The minimal polynomial of six Pauli strings on two qubits

Each site has a spin ½ with Pauli matrices X, Y, Z, and a string is a product of these. Without writing a matrix, find the lowest eigenvalue E₀ of
  (a) H = 4X₂ − 3Z₂ + 2Y₂ − 3X₁X₂ − 3Y₁Z₂ − 4X₁Y₂
  (b) H = 2X₂ − Z₂ − Y₂ − 2X₁X₂ − 2Y₁Z₂ − X₁Y₂
  (c) H = X₂ + 2Z₂ − 3Y₂ + X₁X₂ + Y₁Z₂ − 3X₁Y₂
  (d) H = 2X₂ + 3Z₂ + 3Y₂ − 3X₁X₂ + Y₁Z₂ − 2X₁Y₂

Bounds are rounded outwards (lower ones down, upper ones up). Percentages come from the rounded numbers as printed, and are rounded up.

(a) In H², only commuting pairs leave cross terms:
  2(4X₂)(−3X₁X₂) = −24X₁
  2(−3Z₂)(−3Y₁Z₂) = 18Y₁
  2(2Y₂)(−4X₁Y₂) = −16X₁
  2(−3X₁X₂)(−3Y₁Z₂) = 18Z₁Y₂
  2(−3Y₁Z₂)(−4X₁Y₂) = −24Z₁X₂
Multiplying on,
  H² = 63 − 40X₁ + 18Y₁ + 18Z₁Y₂ − 24Z₁X₂
  H³ = 372X₂ − 243Z₂ + 286Y₂ − 403X₁X₂ − 393Y₁Z₂ − 404X₁Y₂ + 120X₁Z₂ + 72Y₁X₂ + 36Y₁Y₂ − 60Z₁
  H⁴ = 6793 − 5040X₁ + 2268Y₁ + 2268Z₁Y₂ − 3024Z₁X₂

Try H⁴ = a + bH + cH² + dH³. Four of the coefficients require
  X₁: −40c = −5040
  X₁Z₂: 120d = 0
  constant: a + 63c = 6793
  X₂: 4b + 372d = 0
The only solution is a = −1145, b = 0, c = 126, d = 0, and it fits every string. No lower degree works, so the eigenvalues are exactly the roots of x⁴ − 126x² + 1145. The largest x² is 63 + 2√706 ≈ 116.1413, so E₀ = −√(63 + 2√706).

For comparison, take the state (unnormalized, with Z = 1 on ↑):
  6|↑↑⟩ + (−4 − i)|↑↓⟩ + (−4 + 4i)|↓↑⟩ + (3 + 2i)|↓↓⟩ on sites 1 and 2, with ⟨X₂⟩ = −4/7, ⟨Y₂⟩ = −26/49, ⟨Z₂⟩ = 19/49, ⟨X₁X₂⟩ = 30/49, ⟨X₁Y₂⟩ = 32/49, ⟨Y₁Z₂⟩ = 29/49
This gives ⟨H⟩ = 4·(−4/7) − 3·(19/49) + 2·(−26/49) − 3·(30/49) − 3·(29/49) − 4·(32/49) = −526/49 ≤ −10.7346. So −10.7769 ≤ E₀ ≤ −10.7768, and that state misses at most 0.40% of E₀.

(b) The cross terms are
  2(2X₂)(−2X₁X₂) = −8X₁
  2(−Z₂)(−2Y₁Z₂) = 4Y₁
  2(−Y₂)(−X₁Y₂) = 2X₁
  2(−2X₁X₂)(−2Y₁Z₂) = 8Z₁Y₂
  2(−2Y₁Z₂)(−X₁Y₂) = −4Z₁X₂
Multiplying on,
  H² = 15 − 6X₁ + 4Y₁ + 8Z₁Y₂ − 4Z₁X₂
  H³ = 42X₂ − 23Z₂ − 9Y₂ − 58X₁X₂ − 54Y₁Z₂ − 17X₁Y₂ + 6X₁Z₂ + 8Y₁X₂ − 4Y₁Y₂ − 16Z₁
  H⁴ = 357 − 180X₁ + 120Y₁ + 240Z₁Y₂ − 120Z₁X₂

Try H⁴ = a + bH + cH² + dH³. Four of the coefficients require
  X₁: −6c = −180
  X₁Z₂: 6d = 0
  constant: a + 15c = 357
  X₂: 2b + 42d = 0
The only solution is a = −93, b = 0, c = 30, d = 0, which fits every string and gives x⁴ − 30x² + 93. The largest x² is 15 + 2√33 ≈ 26.4891, so E₀ = −√(15 + 2√33).

For comparison, take the state:
  7|↑↑⟩ + (−4 + 3i)|↑↓⟩ + (−3 + 5i)|↓↑⟩ + 3|↓↓⟩ on sites 1 and 2, with ⟨X₂⟩ = −74/117, ⟨Y₂⟩ = 4/39, ⟨Z₂⟩ = 49/117, ⟨X₁X₂⟩ = 32/39, ⟨X₁Y₂⟩ = 22/117, ⟨Y₁Z₂⟩ = 88/117
This gives ⟨H⟩ = 2·(−74/117) − 49/117 − 4/39 − 2·(32/39) − 2·(88/117) − 22/117 = −599/117 ≤ −5.1196. So −5.1468 ≤ E₀ ≤ −5.1467, and that state misses at most 0.53% of E₀.

(c) The cross terms are
  2(X₂)(X₁X₂) = 2X₁
  2(2Z₂)(Y₁Z₂) = 4Y₁
  2(−3Y₂)(−3X₁Y₂) = 18X₁
  2(X₁X₂)(Y₁Z₂) = 2Z₁Y₂
  2(Y₁Z₂)(−3X₁Y₂) = 6Z₁X₂
Multiplying on,
  H² = 25 + 20X₁ + 4Y₁ + 2Z₁Y₂ + 6Z₁X₂
  H³ = 45X₂ + 54Z₂ − 135Y₂ + 47X₁X₂ + 53Y₁Z₂ − 141X₁Y₂ + 40X₁Z₂ + 4Y₁X₂ − 12Y₁Y₂
  H⁴ = 1081 + 1000X₁ + 200Y₁ + 100Z₁Y₂ + 300Z₁X₂

Try H⁴ = a + bH + cH² + dH³. Four of the coefficients require
  X₁: 20c = 1000
  X₁Z₂: 40d = 0
  constant: a + 25c = 1081
  X₂: b + 45d = 0
The only solution is a = −169, b = 0, c = 50, d = 0, which fits every string and gives x⁴ − 50x² + 169. The largest x² is 25 + 2√114 ≈ 46.3542, so E₀ = −√(25 + 2√114).

For comparison, take the state:
  −5i|↑↑⟩ + 7|↑↓⟩ + (−1 − 5i)|↓↑⟩ + (6 + 3i)|↓↓⟩ on sites 1 and 2, with ⟨X₂⟩ = −42/145, ⟨Y₂⟩ = 124/145, ⟨Z₂⟩ = −43/145, ⟨X₁X₂⟩ = −44/145, ⟨X₁Y₂⟩ = 26/29, ⟨Y₁Z₂⟩ = −52/145
This gives ⟨H⟩ = −42/145 + 2·(−43/145) − 3·(124/145) − 44/145 − 52/145 − 3·(26/29) = −34/5 = −6.8. So −6.8084 ≤ E₀ ≤ −6.8083, and that state misses at most 0.13% of E₀.

(d) The cross terms are
  2(2X₂)(−3X₁X₂) = −12X₁
  2(3Z₂)(Y₁Z₂) = 6Y₁
  2(3Y₂)(−2X₁Y₂) = −12X₁
  2(−3X₁X₂)(Y₁Z₂) = −6Z₁Y₂
  2(Y₁Z₂)(−2X₁Y₂) = 4Z₁X₂
Multiplying on,
  H² = 36 − 24X₁ + 6Y₁ − 6Z₁Y₂ + 4Z₁X₂
  H³ = 144X₂ + 114Z₂ + 156Y₂ − 162X₁X₂ + 80Y₁Z₂ − 148X₁Y₂ − 72X₁Z₂ + 12Y₁X₂ + 18Y₁Y₂ − 10Z₁
  H⁴ = 1960 − 1728X₁ + 432Y₁ − 432Z₁Y₂ + 288Z₁X₂

Try H⁴ = a + bH + cH² + dH³. Four of the coefficients require
  X₁: −24c = −1728
  X₁Z₂: −72d = 0
  constant: a + 36c = 1960
  X₂: 2b + 144d = 0
The only solution is a = −632, b = 0, c = 72, d = 0, which fits every string and gives x⁴ − 72x² + 632. The largest x² is 36 + 2√166 ≈ 61.7682, so E₀ = −√(36 + 2√166).

For comparison, take the state:
  (2 − 4i)|↑↑⟩ − 7|↑↓⟩ + (−3 + 3i)|↓↑⟩ + (6 − 3i)|↓↓⟩ on sites 1 and 2, with ⟨X₂⟩ = −41/66, ⟨Y₂⟩ = −37/66, ⟨Z₂⟩ = −14/33, ⟨X₁X₂⟩ = 15/22, ⟨X₁Y₂⟩ = 13/22, ⟨Y₁Z₂⟩ = −9/22
This gives ⟨H⟩ = 2·(−41/66) + 3·(−14/33) + 3·(−37/66) − 3·(15/22) − 9/22 − 2·(13/22) = −47/6 ≤ −7.8333. So −7.8593 ≤ E₀ ≤ −7.8592, and that state misses at most 0.34% of E₀.